Torsional levels of anisole

Let φ be the C–C–O–C dihedral angle of anisole (SMILES COc1ccccc1). In cm⁻¹, on 2π-periodic functions,

H = −(d/dφ)F(d/dφ) + V, F = 1.17 + 0.09 cos 2φ,
V = 607 − 516 cos 2φ − 116 cos 4φ + 18 cos 6φ + 7 cos 8φ.

V was fitted to MP2/def2-TZVP energies along a relaxed scan (rms error 5 cm⁻¹), and F to the inverse reduced moment of inertia; the rounded numbers define H. Let E₀ < E₁ < … be the levels whose states are even in φ and have period π. Bound the ground level E₀ and the spacings above it, and find what they prove about the shape of anisole. All claims are about this model, not about experiment.

Bounds, including derived ones, the tabulated min U and any figure marked "at least" or "at most", are rounded outwards (lower ones down, upper ones up). Percentages come from the printed numbers.

Between 0° and 90°, V peaks at 90° (996.0). The well at 0° has V = 0.000 and V″ = 2824.00, so its harmonic quantum is √(2·1.26000·2824.00) = 84.359 and its harmonic ground level 42.180.

For any S(φ), Barta's inequality with exp S gives E₀ ≥ min U, where U = V − (FS′)′ − FS′². A cosine series S makes U a polynomial in cos 2φ, whose minimum is checked by Sturm's theorem.

S = 8.3 cos 2φ gives U ≈ 445.80 − 483.36 cos 2φ + 48.19 cos 4φ + 24.20 cos 6φ + 7.00 cos 8φ, with the minimum 41.25 at 7°.

S = 11.9807 cos 2φ − 0.897 cos 4φ gives a U with the minima 42.2859 at 6° and 42.2895 at 28°.

S = 11.618618 cos 2φ − 0.740212 cos 4φ − 0.02937 cos 6φ gives a U with the minima 42.30239 at 5° and 42.30240 at 16°.

cosines in S | best min U found | distance to the upper bound 42.303721, relative to the zero-point energy 42.3 | time
1 | 41.2 | 2.6% | 80 ms
2 | 42.285 | 0.044% | 100 ms
3 | 42.3023 | 0.0034% | 200 ms
4 | 42.303703 | 4.3×10⁻⁵% | 300 ms

Excited levels need another argument. Keep cos mφ for even m ≤ M. Within the omitted waves H ≥ 1.08m², and only the first 4 of them couple back, so a finite matrix bounds every level from below. That floor passes E₁ only from m ≈ √(212.2/1.08) = 14.0. The upper ends are Ritz values, and the results after this table use M = 36.

M | E₀ | E₁ | time
6 | [−82, 66] | [102, 479] | 6 ms
12 | [35.0, 43.0] | [73, 239] | 8 ms
18 | [42.3002, 42.3056] | [209.8, 212.7] | 9 ms
24 | [42.303719, 42.303721] | [212.23166, 212.23242] | 10 ms
30 | [42.303720, 42.303721] | [212.232104, 212.232106] | 10 ms
36 | [42.303720, 42.303721] | [212.232105, 212.232106] | 20 ms

In this table Barta's bound with 4 cosines is passed at M = 24. The lowest harmonic level, 42.180, is too low by at least 0.12.

With E₁ in [212.232105, 212.232106], the spacing E₁ − E₀ is 169.92 to 169.93. The same truncation works in the other sectors, where the bounds are subtracted before rounding. Among sin mφ with even m, the lowest level is 84.977 to 84.978 above E₀. Among cos mφ with odd m, the lowest level is at most 4×10⁻¹⁰ above E₀. Among sin mφ with odd m, the lowest level is 84.977 to 84.978 above E₀. E₀ is about 953.7 below the lowest peak, at 90°.

Gaps and ratios use the printed bounds unless stated. Intermediate decimals and uncertified values are each rounded from full precision.